Thermal correlation of the spin-½ XY model on the CdSO₄ net with two types of bond at T = 10

The infinite CdSO₄ net has sites A and B in each cell (x,y,z). With a bare letter meaning cell 0, the bonds of type 1 are the translates of A–B and A–B(0,0,−1); those of type 2 are the translates of A–A(0,1,0) and B–B(1,0,0). Each site has Pauli matrices X, Y, Z, and H is the sum of XᵢXⱼ + YᵢYⱼ over bonds of type 1 and −(1/2) XᵢXⱼ − (1/2) YᵢYⱼ over bonds of type 2. Bound ⟨X₁X₂⟩, where spin 1 is on A and spin 2 is on B, in any equilibrium state at temperature T = 10 that has all of H's symmetries.

Bounds are rounded outwards (lower ones down, upper ones up), unless marked "about". Gaps come from the printed numbers.

In equilibrium no local operator a can lower the free energy, which gives the energy–entropy balance ⟨a†[H,a]⟩/T ≥ ⟨a†a⟩ ln(⟨a†a⟩/⟨aa†⟩). The right side is convex, and so at least its tangent (1 + t)⟨a†a⟩ − c⟨aa†⟩ whenever c ≥ eᵗ.

Number the nearby sites 3 = B(0,0,−1), 4 = A(0,1,0), 5 = A(0,−1,0), 6 = A(0,0,1), 7 = B(1,0,0), 8 = B(−1,0,0). Then [H, X₁] = −2iZ₁Y₂ − 2iZ₁Y₃ + iZ₁Y₄ + iZ₁Y₅ and [H, Z₁] = −2iY₁X₂ + 2iX₁Y₂ − 2iY₁X₃ + 2iX₁Y₃ + iY₁X₄ + iY₁X₅ − iX₁Y₄ − iX₁Y₅, and so on. Symmetry, with complex conjugation, reduces the averages needed below to m₁ = ⟨X₁X₂⟩, m₂ = ⟨Z₁Z₂⟩, m₃ = ⟨X₁X₄⟩, m₄ = ⟨X₂X₃⟩ and m₅ = ⟨X₂X₄⟩. Each inequality is scaled to whole numbers.

For a lower bound:
a = X₂ − X₁ − iY₁Z₂ + iZ₁Y₂ has ⟨a†a⟩ = 4 − 8m₁ − 4m₂, ⟨aa†⟩ = 4 + 4m₂ and ⟨a†[H,a]⟩ = 8 − 32m₁ − 8m₂ + 16m₃ + 16m₄ − 16m₅, and with t = 1, c = 11/4 gives 19 + 64m₁ + 91m₂ + 8m₃ + 8m₄ − 8m₅ ≥ 0.
a = Z₂ − iX₁Y₂ + iY₁X₂ − Z₁ has ⟨a†a⟩ = 4 − 8m₁ − 4m₂, ⟨aa†⟩ = 4 + 8m₁ − 4m₂ and ⟨a†[H,a]⟩ = 16 − 48m₁ − 16m₂ + 16m₃ + 16m₄ − 16m₅, and with t = 1, c = 11/4 gives 23 + 166m₁ − 23m₂ + 8m₃ + 8m₄ − 8m₅ ≥ 0.
The positive operator (1 + X₂X₄)(1 − X₁X₄) gives 1 − m₁ − m₃ + m₅ ≥ 0.
Added with weights 1, 4, 36, these make 147 + 692m₁ − m₂ + 4m₃ + 40m₄ − 4m₅ ≥ 0. As no m exceeds 1 in size, m₁ ≥ −49/173, about −0.283.

For an upper bound:
a = X₁X₂ + Y₁Y₂ + Z₁Z₂ has ⟨a†a⟩ = 3 − 4m₁ − 2m₂, ⟨aa†⟩ = 3 − 4m₁ − 2m₂ and ⟨a†[H,a]⟩ = −16m₁ + 16m₃ + 16m₄ − 16m₅, and with t = 0, c = 1 gives −m₁ + m₃ + m₄ − m₅ ≥ 0.
a = X₂ − X₁ + iY₁Z₂ − iZ₁Y₂ has ⟨a†a⟩ = 4 + 4m₂, ⟨aa†⟩ = 4 − 8m₁ − 4m₂ and ⟨a†[H,a]⟩ = −8 − 16m₁ − 8m₂ + 16m₃, and with t = 1/8, c = 17/15 gives −23 − 320m₁ − 295m₂ + 48m₃ ≥ 0.
a = Z₂ + iX₁Y₂ − iY₁X₂ − Z₁ has ⟨a†a⟩ = 4 + 8m₁ − 4m₂, ⟨aa†⟩ = 4 − 8m₁ − 4m₂ and ⟨a†[H,a]⟩ = −16 − 48m₁ + 16m₂ + 16m₃ − 16m₄ + 16m₅, and with t = 1/4, c = 9/7 gives −51 − 878m₁ + 51m₂ + 56m₃ − 56m₄ + 56m₅ ≥ 0.
Added with weights 262, 1, 5, these make −278 − 4972m₁ − 40m₂ + 590m₃ − 18m₄ + 18m₅ ≥ 0. As no m exceeds 1 in size, m₁ ≤ 97/1243, about 0.078.

Imposing this for every a on k connected sites, at 12 equally spaced t up to ±0.55, with stationarity and positive density matrices on k + 1 sites, is a semidefinite program. Gaps are relative to the size of a 14-site cluster's uncertified −0.099.
k | shapes of k sites | unknown averages | m₁ ≥ | m₁ ≤ | gap | time
1 | 1 | 4 | −1.000 | 0.502 | 1517% | 0.07 s
2 | 2 | 10 | −0.141 | −0.066 | 76% | 0.2 s
3 | 3 | 107 | −0.121 | −0.081 | 40% | 2 s

At k = 3, the range is [−0.708, 0.708] without the balance inequalities, [−0.200, −0.080] with only the negative t, [−0.122, −0.069] with only the positive t, and [−0.124, −0.080] with four t up to ±0.45. Leaving out stationarity changes neither end by as much as 0.001. At other temperatures, with the t spaced to suit, it is [−0.026, −0.023] at T = 40, [−0.055, −0.045] at T = 20, [−0.302, −0.121] at T = 5 and [−0.626, −0.125] at T = 5/2.